Free energy of a spin-1/2 Heisenberg cluster of seven sites

Quantum spins a, b, c, d, e, f, g of size 1/2 have H = ΣJ S·S′ = a·b + a·e + b·c + b·d + b·e + c·d + c·g + d·e + e·f. With ħ and Boltzmann's constant 1, bound F = −T ln Z at T = 1/2.

Bounds are rounded outwards (lower ones down, upper ones up), and the gaps between them come from the printed numbers.

There are 2⁷ = 128 states. With X = S(S + 1) = 3/4, the means mₙ of Hⁿ over them are m₁ = 0, m₂ = ΣJ²XX′/3 = (9×(3/4)²)/3 = 27/16 and, with three triangles, abe, bcd and bde, m₃ = (2/3)ΣΠ(JX) − ΣJ³XX′/6 = (2/3)(3×27/64) − (81/16)/6 = 0. Exact integer traces give the next ones as 1605/256, −165/128, 121263/4096, −32991/2048.

Adding angular momenta, (a·b + a·e + b·e) ≥ −3/4, (b·c + b·d + c·d) ≥ −3/4, c·g ≥ −3/4 and e·(d + f) ≥ −1, so H ≥ −13/4. Parallel spins give the ceiling 9/4.

Z/128 is the mean over the spectrum of φ(x) = exp(−2x), whose derivatives alternate in sign. A Gauss, Radau or Lobatto rule replaces the spectrum by a few weighted nodes with the same first K moments. It fixes none, one or both of those two ends as nodes, and the others are the roots of an orthogonal polynomial. By Hermite's remainder it overestimates Z if it has a node at −13/4, and otherwise underestimates it.
K = 2: Radau gives (27/196) φ(−13/4) + (169/196) φ(27/52) ≈ 91.63 + 0.31, so F ≥ −4.687.
   Radau gives (3/4) φ(−3/4) + (1/4) φ(9/4) ≈ 3.361 + 0.003, so F ≤ −3.032.
K = 3: Lobatto gives (81/1298) φ(−13/4) + (750/1003) φ(−3/10) + (71/374) φ(9/4) ≈ 41.51 + 1.36 + 0.002, so F ≥ −4.306.
   Gauss, from the roots of 16x² − 27, gives 0.5000 φ(−3√3/4) + 0.5000 φ(3√3/4) ≈ 6.719 + 0.037, so F ≤ −3.381.
K = 4: Radau, from the roots of 10224x² − 7592x − 13311, gives 0.033028 φ(−13/4) + 0.5884 φ(−0.8286) + 0.3786 φ(1.571) ≈ 21.968 + 3.086 + 0.016, so F ≥ −4.037.
   Radau, from the roots of 432x² + 584x − 291, gives 0.30166 φ(−1.7392) + 0.5619 φ(0.3873) + (73/535) φ(9/4) ≈ 9.78 + 0.26 + 0.002, so F ≤ −3.579.
K = 5: Lobatto, from the roots of 56976x² + 32352x − 51781, gives 0.0184847 φ(−13/4) + 0.41085 φ(−1.2786) + 0.45387 φ(0.71079) + 0.11680 φ(9/4) ≈ 12.29 + 5.30 + 0.11 + 0.001, so F ≥ −3.863.
   Gauss, from the roots of x³ + 0.3767x² − 3.715x − 0.6357, gives 0.1894 φ(−2.043) + 0.5491 φ(−0.1695) + 0.2615 φ(1.836) ≈ 11.27 + 0.77 + 0.01, so F ≤ −3.670.
K = 6: Radau, from the roots of x³ − 0.42243x² − 3.1219x + 0.40473, gives 0.010911 φ(−13/4) + 0.27705 φ(−1.6364) + 0.49146 φ(0.1281) + 0.22058 φ(1.931) ≈ 7.26 + 7.31 + 0.38 + 0.005, so F ≥ −3.779.
   Radau, from the roots of x³ + 1.7123x² − 1.9097x − 1.5354, gives 0.1252 φ(−2.257) + 0.4726 φ(−0.5962) + 0.3070 φ(1.141) + 0.09518 φ(9/4) ≈ 11.43 + 1.56 + 0.03 + 0.001, so F ≤ −3.709.

Twenty traces took <0.01 s. Gaps are relative to −T ln 128 − F, which is 1.31 at the last row's midpoint, and some odd K are skipped.
K | F ≥ | F ≤ | gap
6 | −3.779 | −3.709 | 5.3%
7 | −3.745 | −3.723 | 1.7%
8 | −3.7357 | −3.7293 | 0.49%
9 | −3.7325 | −3.7308 | 0.13%
10 | −3.73174 | −3.73135 | 0.030%
12 | −3.731471 | −3.731456 | 0.0011%
14 | −3.73145970 | −3.73145932 | 2.9×10⁻⁵%
For the lower bound at K = 6, the bond-by-bond floor −27/4 gives −4.539, and the floor −2.85 from a certified diagonalization gives −3.754.

The susceptibility has χT = tr M²e^(−H/T)/Z, with M = ΣSᶻ. The same rules bound that trace, on the spectrum weighted by M², and it is divided by the opposite bound on Z. The mean of M² over all states is ΣX/3 = 7/4, that of M²H is (2/9)ΣJXX′ = 9/8, and higher powers of H give 229/64, 615/128, 14467/1024, 43129/2048. With K = 12:
T | F ≥ | F ≤ | χT ≥ | χT ≤
2 | −10.116 | −10.115 | 1.275 | 1.276
1 | −5.625 | −5.624 | 0.971 | 0.972
1/2 | −3.732 | −3.731 | 0.661 | 0.662
1/4 | −3.097 | −3.093 | 0.40 | 0.43
1/8 | −3.01 | −2.92 | 0.12 | 0.70